A sum of squares for the Ising model in a tilted field on a triangle

Each site has a spin ½ with Pauli matrices X, Y, Z, and a string is a product of these. Enclose the lowest eigenvalue E₀ of
  (a) H = Z₁Z₂ + Z₁Z₃ + Z₂Z₃ − 3X₁ − 3X₂ − 3X₃ − Z₁ − Z₂ − Z₃
  (b) H = −4Z₁Z₂ − 4Z₁Z₃ − 4Z₂Z₃ − X₁ − X₂ − X₃ − 2Z₁ − 2Z₂ − 2Z₃
  (c) H = −3Z₁Z₂ − 3Z₁Z₃ − 3Z₂Z₃ − 3X₁ − 3X₂ − 3X₃ − Z₁ − Z₂ − Z₃

Bounds are rounded outwards (lower ones down, upper ones up). Percentages come from the rounded numbers as printed.

(a) Giving each term its own lowest eigenvalue, E₀ ≥ −15. The aim is to write the energy as a constant plus squares A†A, whose means cannot be negative. H is unchanged by the site permutations (1 2 3) and (1 2). Average the ground state over the group that these generate, and write ≃ between operators that then have equal means. Then H ≃ 3Z₁Z₂ − 9X₁ − 3Z₁. In A†A, two strings with real coefficients leave a cross term only if they commute, and a relative factor i reverses that. Take
  A₁ = 9 + 2Z₁Z₃ + 2Z₂Z₃ − 9X₃ − 3Z₃
    A₁² = 179 + 36Z₁Z₃ + 36Z₂Z₃ − 162X₃ − 54Z₃ + 8Z₁Z₂ − 12Z₁ − 12Z₂ ≃ 179 + 80Z₁Z₂ − 162X₁ − 78Z₁
Let W = 3A₁², and compare it with the energy term by term:
operator | coefficient in W | in 80H
Z₁Z₂ | 3·80 = 240 | 240
X₁ | 3·(−162) = −486 | −720
Z₁ | 3·(−78) = −234 | −240
1 | 3·179 = 537 | 0
So 80H ≃ W − 537 − 234X₁ − 6Z₁. As ⟨W⟩ ≥ 0 and no string's mean exceeds 1 in size, E₀ ≥ (−537 − 234 − 6)/80 = −9.7125.

For an upper bound, take the state (unnormalized, with Z = 1 on ↑):
  4|↑↑↑⟩ + 4|↑↑↓⟩ + 4|↑↓↑⟩ + 3|↑↓↓⟩ + 4|↓↑↑⟩ + 3|↓↑↓⟩ + 3|↓↓↑⟩ + 2|↓↓↓⟩ on sites 1, 2 and 3, with ⟨X₁⟩ = ⟨X₂⟩ = ⟨X₃⟩ = 92/95, ⟨Z₁⟩ = ⟨Z₂⟩ = ⟨Z₃⟩ = 1/5, ⟨Z₁Z₂⟩ = ⟨Z₁Z₃⟩ = ⟨Z₂Z₃⟩ = −1/19
This gives ⟨H⟩ = −1/19 − 1/19 − 1/19 − 3·(92/95) − 3·(92/95) − 3·(92/95) − 1/5 − 1/5 − 1/5 = −180/19 ≤ −9.4736.

Hence −9.7125 ≤ E₀ ≤ −9.4736, a gap of 2.5% of the trial energy's depth below the spectrum's mean (at 0). Numerically (uncertified) E₀ ≈ −9.4911, so the lower bound has 93% of the slack.

(b) Term by term, E₀ ≥ −21. Average as before. Then H ≃ −12Z₁Z₂ − 3X₁ − 6Z₁. Take
  A₁ = 4 + 4Z₁ − 8Z₂ + iY₂
    A₁†A₁ = 97 + 32Z₁ − 64Z₂ − 64Z₁Z₂ − 16X₂ ≃ 97 − 32Z₁ − 64Z₁Z₂ − 16X₁
Let W = 3A₁†A₁:
operator | in W | in 16H
Z₁Z₂ | 3·(−64) = −192 | −192
X₁ | 3·(−16) = −48 | −48
Z₁ | 3·(−32) = −96 | −96
1 | 3·97 = 291 | 0
So 16H ≃ W − 291. As ⟨W⟩ ≥ 0, E₀ ≥ −291/16 = −18.1875.

For an upper bound, take the state with Z₁ = Z₂ = Z₃ = 1. Only products of the fixed strings have nonzero means, so ⟨Z₁Z₂⟩ = ⟨Z₁Z₃⟩ = ⟨Z₂Z₃⟩ = 1, ⟨X₁⟩ = ⟨X₂⟩ = ⟨X₃⟩ = 0. This gives ⟨H⟩ = −4 − 4 − 4 − 2 − 2 − 2 = −18.

Hence −18.1875 ≤ E₀ ≤ −18, a gap of 1.0% of the trial energy's depth below the spectrum's mean (at 0). Numerically E₀ ≈ −18.1501, so the upper bound has 80% of the slack.

(c) Term by term, E₀ ≥ −21. Average as before. Then H ≃ −9Z₁Z₂ − 9X₁ − 3Z₁. Take
  A₁ = 2X₃ − 6Z₂ + 5Z₃ + 5iY₂ − 2iZ₁Y₂
    A₁†A₁ = 94 − 24Z₂X₃ − 60Z₂Z₃ − 60X₂ + 24Z₁X₂ − 20Z₁ ≃ 94 − 60Z₁Z₂ − 60X₁ − 20Z₁
Let W = 3A₁†A₁:
operator | in W | in 20H
Z₁Z₂ | 3·(−60) = −180 | −180
X₁ | 3·(−60) = −180 | −180
Z₁ | 3·(−20) = −60 | −60
1 | 3·94 = 282 | 0
So 20H ≃ W − 282. Thus E₀ ≥ −141/10 = −14.1.

For an upper bound, take these blocks side by side:
  4|↑⟩ + |↓⟩ on site 1, with ⟨X₁⟩ = 8/17, ⟨Z₁⟩ = 15/17
  4|↑⟩ + |↓⟩ on site 2, with ⟨X₂⟩ = 8/17, ⟨Z₂⟩ = 15/17
  4|↑⟩ + |↓⟩ on site 3, with ⟨X₃⟩ = 8/17, ⟨Z₃⟩ = 15/17
A term's mean is the product of its parts' means in the blocks. This gives ⟨H⟩ = −3·(15/17)·(15/17) − 3·(15/17)·(15/17) − 3·(15/17)·(15/17) − 3·(8/17) − 3·(8/17) − 3·(8/17) − 15/17 − 15/17 − 15/17 = −4014/289 ≤ −13.8892.

Hence −14.1 ≤ E₀ ≤ −13.8892, a gap of 1.5% of the trial energy's depth below the spectrum's mean (at 0). Numerically E₀ ≈ −13.9952, so the upper bound has 50% of the slack.